Weighted clusters for the spin-1/2 Heisenberg model on the pendant-spin Union Jack lattice, J = (1, 1, 1, 1)

Spins 1/2 sit on the infinite Union Jack lattice with one extra site hanging from every site. Its 2D cell has four sites (A, B, C, D), and A(1,0) is A shifted by (1,0) cells. Each cell's eight bonds form four symmetry classes:
class 1, J₁ = 1: A–A(1,0), A–A(0,1) (making a connected net)
class 2, J₂ = 1: A–B, A–B(1,0), A–B(0,−1), A–B(1,−1) (making a connected net)
class 3, J₃ = 1: A–C (to the pendant sites, making dimers)
class 4, J₄ = 1: B–D (to the pendant sites, making dimers)
H = Σ J Sᵢ·Sⱼ counts each bond once, with ħ = 1. Bound the ground-state energy per site, e.

Bounds are rounded outwards (lower ones down, upper ones up). Unless stated otherwise, gaps and percentages come from the printed numbers.

Let c₁, c₂, c₃, c₄ be the means of ⟨S·S⟩ over each class. Then e = 0.5 c₁ + c₂ + 0.25 c₃ + 0.25 c₄. Adding angular momenta shows 2c₁ + c₂ + c₃ ≥ −3/2 on a four-arm star (A, B, C, A(1,0), A(−1,0)) and 3c₂ + c₄ ≥ −3/2 on a four-arm star (B, A, D, A(−1,0), A(0,1)). Multiplying by 0.25 and 0.25 and summing gives e ≥ −0.7500.

Any state bounds e from above. These repeat a unit along the given cell vectors, perhaps with commuting or disjoint gates on top, so that interval arithmetic can evaluate them on the infinite lattice.
optimized unit | repeated by | e ≤
eight unentangled spins | (1,1) (1,−1) | −0.3125 + 10⁻⁶
eight spins with 16 commuting gates exp(−iθSᶻSᶻ), one a bond, in local axes | (1,1) (1,−1) | −0.4364
one 16-site cluster | (2,−2) (1,1) | −0.4461
one 16-site cluster joined by two 4-site gates | (2,−2) (1,1) | −0.4552

For Anderson's cluster bound, spread one cell's total couplings, 2 for c₁, 4 for c₂, 1 for c₃ and 1 for c₄, over the matching terms in a cluster, to make an operator W. Averaged over its symmetry copies, ⟨W⟩ = 4e in the ground state, so e ≥ λ/4 for its lowest eigenvalue λ. The weights can be tuned, and other terms added with weights that cancel over equivalent places, since neither changes that average. These are five of 26 clusters tried with tuned weights, each the best trade-off of bound and simplicity in its size range, except III, picked as a weaker contrast:
I, a class-2 bond with six of its ten neighbours: A, B, C, D, A(−1,0), A(0,1), B(1,0), B(0,−1)
II, a class-2 bond with eight of its ten neighbours: A, B, C, D, A(−1,0), A(0,1), B(1,0), B(0,−1), A(1,0), A(0,−1)
III, B with its five neighbours and four further sites: B, D, A, A(−1,0), A(0,1), A(−1,1), C, C(−1,0), C(0,1), C(−1,1)
IV, a class-2 bond with its ten neighbours and one further site: A, B, C, D, A(−1,1), A(−1,0), A(0,1), B(1,−1), B(1,0), B(0,−1), A(1,0), A(0,−1), D(1,−1)
V, a class-2 bond with its ten neighbours and two further sites: A, B, C, D, A(−1,1), A(−1,0), A(0,1), B(1,−1), B(1,0), B(0,−1), A(1,0), A(0,−1), A(1,−1), D(1,−1)

The table has certified lower bounds on e, with the number of free weights in brackets. The gap is from a row's best bound to the best trial state's energy, relative to that energy's magnitude, 0.4552.
cluster | sites | bonds by class | equal weights | tuned weights | added pair terms | added four-site terms | gap | seconds
I | 8 | 2+7+1+1 | −0.6317 | −0.5446 (3) | −0.5444 (5) | −0.5349 (16) | 18% | 0.2
II | 10 | 4+9+1+1 | −0.6511 | −0.5255 (5) | −0.5230 (12) | −0.5160 (120) | 13% | 4
III | 10 | 4+4+4+1 | −0.5417 | none free | none free | none free | 19% | <0.1
IV | 13 | 6+13+1+2 | −0.6379 | −0.5095 (10) | −0.5023 (30) | not run | 10% | 3
V | 14 | 8+14+1+2 | −0.6421 | −0.5086 (5) | −0.5005 (13) | not run | 10% | 2
On V, tuned weights close 71% of the gap from −0.6421 and added pair terms 4.3%.

Number the sites of V from 1 to 14. Each row's terms share its weight evenly.
for | terms | equal weight | mean in a ground state of that W | tuned weight
c₁ | 1–6, 1–7, 1–11, 1–12 | 1 | −0.047 | 1.89
c₁ | 5–6, 5–7, 11–13, 12–13 | 1 | −0.436 | 0.11
c₂ | 1–2, 1–8 | 4/7 | −0.069 | 1.36
c₂ | 1–9, 1–10 | 4/7 | 0.009 | 0.77
c₂ | 2–5, 8–13 | 4/7 | 0.025 | 0.31
c₂ | 2–6, 2–7, 8–11, 8–12 | 8/7 | −0.104 | 1.18
c₂ | 6–10, 7–9, 9–11, 10–12 | 8/7 | −0.452 | 0.38
c₃ | 1–3 | 1 | −0.720 | 1
c₄ | 2–4, 8–14 | 1 | −0.709 | 1
Equal weights let c₂ be −0.452 on 6–10 but 0.025 on the equivalent 2–5. Tuning gives these two terms the weights 0.095 and 0.16, and both means become −0.123 in a mixture of the tuned W's lowest states. For total Sᶻ = 0, 1, 2, 3, 4, W's lowest levels are −2.0344, −2.0344, −2.0344, −2.0183, −1.9932, and no other sector goes below the least of them. With these rounded weights, interval Cholesky factorization proves W ≥ −2.0344, so e ≥ −0.5086.

That optimum still tells apart operators that the lattice makes equivalent. Added terms equalize the sets (a), (b) and (c) in turn, each the best of up to four tried, using five of the eight further free weights.
set | added terms | mean just before its turn | weight
(a) | S·S on 2–11, 2–12, 6–8, 7–8 | −0.007 | 0.133
(a) | S·S on 5–9, 5–10, 9–13, 10–13 | −0.267 | −0.226
(a) | S·S on 6–9, 7–10, 9–12, 10–11 | −0.057 | 0.093
(b) | S·S on 1–5, 1–13 | 0.144 | −0.326
(b) | S·S on 6–7, 11–12 | 0.225 | 0.205
(b) | S·S on 6–12, 7–11 | 0.223 | 0.121
(c) | S·S on 2–8 | 0.012 | −0.055
(c) | S·S on 9–10 | 0.186 | 0.055
The nine earlier weights are now 1.94, 0.06, 1.272, 0.914, 0.382, 1.158, 0.274, 1, 1. With this rounding, W ≥ −2.0020, so e ≥ −0.5005, a gain of 0.0081. With unrounded weights, the three steps bring 35%, 40% and 25% of the gain.

So −0.5005 ≤ e ≤ −0.4552, which is 0.1427 to 0.1880 below the unentangled state's −0.3125. Diagonalizing 20 sites with periods (2,−1) (1,2) gives an uncertified −0.4640.
uncertified mean | optimum of cluster V | best trial state | difference × coefficient in e
c₁ | −0.2050 | −0.1711 | 0.0170
c₂ | −0.1024 | −0.0723 | 0.0301
c₃ | −0.5168 | −0.4912 | 0.0064
c₄ | −0.6656 | −0.6984 | −0.0082
The last column adds up to 0.0453, which is cluster V's gap.

Retuning cluster IV, without added terms, at other values of J₄ gives these bounds, beside its uncertified means:
J₄ | e ≥ | c₁ | c₂ | c₃ | c₄
0.25 | −0.4010 | −0.09 | −0.20 | −0.49 | −0.47
0.5 | −0.4335 | −0.12 | −0.18 | −0.51 | −0.56
0.75 | −0.4702 | −0.15 | −0.15 | −0.52 | −0.61
1.25 | −0.5507 | −0.20 | −0.11 | −0.54 | −0.67
1.5 | −0.5932 | −0.21 | −0.09 | −0.54 | −0.69
2 | −0.6806 | −0.23 | −0.07 | −0.55 | −0.71
Used as a trial state at another J₄, the original ground state has energy e + (0.25 c₄)(J₄ − 1), which can't be below that row's bound. Since e ≤ −0.4552, J₄ = 0.25 gives c₄ ≤ (−0.4010 + 0.4552)/(−0.1875) ≤ −0.289.